Lowest level of a pentomino with free and repulsive walls

· A ·
B C D
E · ·

In the union of these 5 unit squares, a particle has the energy ∫|∇ψ|² + ∮αψ², so that ∂ψ/∂n + αψ = 0 on the boundary. Here α = 5 along the bottom of E and the top of A; and α = 0 (free, or Neumann) on every other wall. Bound the lowest eigenvalue λ, in the continuum. Also bound s = ∫ψ² over the walls with α = 5, for the normalized ground state.

Bounds are rounded outwards (lower ones down, upper ones up). Gaps and the bounds on s come from the printed numbers.

A constant ψ gives λ ≤ (5×2)/5 = 2. Along a straight run of squares, the energy per unit probability is at least the lowest level of an interval with the same length and end coefficients.

direction | runs | length | α at the ends | level ≥
along x | A, E | 1 | 0, 0 | 0
along x | BCD | 3 | 0, 0 | 0
along y | AC, BE | 2 | 0, 5 | 0.510
along y | D | 1 | 0, 0 | 0

No square's two runs are cheaper than D's, so slicing gives only λ ≥ 0.

From above, try a piecewise bilinear ψ with these corner values:

 ·  2  2  ·
12 11 13 18
 9 11 16 17
 2  2  ·  ·

Summed over A to E, ∫|∇ψ|² = (610 + 24 + 96 + 76 + 394)/6 = 200 and ∫ψ² = (2068 + 4170 + 5898 + 9250 + 1492)/36 = 1271/2. The integral of ψ² is 8 where α = 5. So λ ≤ 480/1271 ≤ 0.3777.

Hersch's method gives each shared edge its own number p, and adds p∫ψ² over that edge to the energy on one side and −p∫ψ² on the other, which changes nothing in total. Each square then separates into intervals with these Robin coefficients at their ends (α at walls), and λ is at least the lowest square's level. The table gives each interval's two coefficients and its ground state, with rounded constants and coordinates measured within the square, and adds up the exact levels, each rounded down.

square | x ends: ground state | y ends: ground state | level ≥
A | (0, 0): 1 | (−0.7, 5): sin(0.570(1−y) + 0.11) | 0.324
B | (0, −0.22): cosh(0.487x) | (0.7, 0): cos(0.751(1−y)) | −0.238 + 0.563 = 0.325
C | (0.22, −0.36): cosh(0.479x + 0.50) | (0, 0.7): cos(0.751y) | −0.230 + 0.563 = 0.333
D | (0.36, 0): cos(0.566(1−x)) | (0, 0): 1 | 0.320
E | (0, 0): 1 | (5, −0.7): sin(0.570y + 0.11) | 0.324

Hence λ ≥ 0.320, set by D. Subdividing tightens this. Each row below uses the optimal p on its grid for the lower bound, and Rayleigh–Ritz with piecewise biquadratic functions for the upper one. Graded parts grow as 1:3:5:… from both ends.

parts per side | numbers p | functions | lower | upper | gap/upper | time
1 | 4 | 33 | 0.325 | 0.348 | 6.6% | 10 ms
2 equal | 28 | 105 | 0.3369 | 0.3456 | 2.5% | 20 ms
4 graded | 136 | 369 | 0.3419 | 0.3444 | 0.73% | 30 ms
8 graded | 592 | 1377 | 0.34351 | 0.34415 | 0.19% | 70 ms
16 graded | 2464 | 5313 | 0.34394 | 0.34411 | 0.049% | 0.3 s

If α = 5 is changed to β, the old ground state shows that the new level is at most 0.34411 + (β − 5)s.

β | lower | upper | hence
2.5 | 0.29883 | 0.29905 | s ≤ 0.0182
4.5 | 0.33828 | 0.33857 | s ≤ 0.0117
5.5 | 0.34847 | 0.34877 | s ≥ 0.00872
7.5 | 0.36135 | 0.36168 | s ≥ 0.00689

The best biquadratic trial state has s = 0.0101, with 60.6% along the top of A and 39.4% along the bottom of E.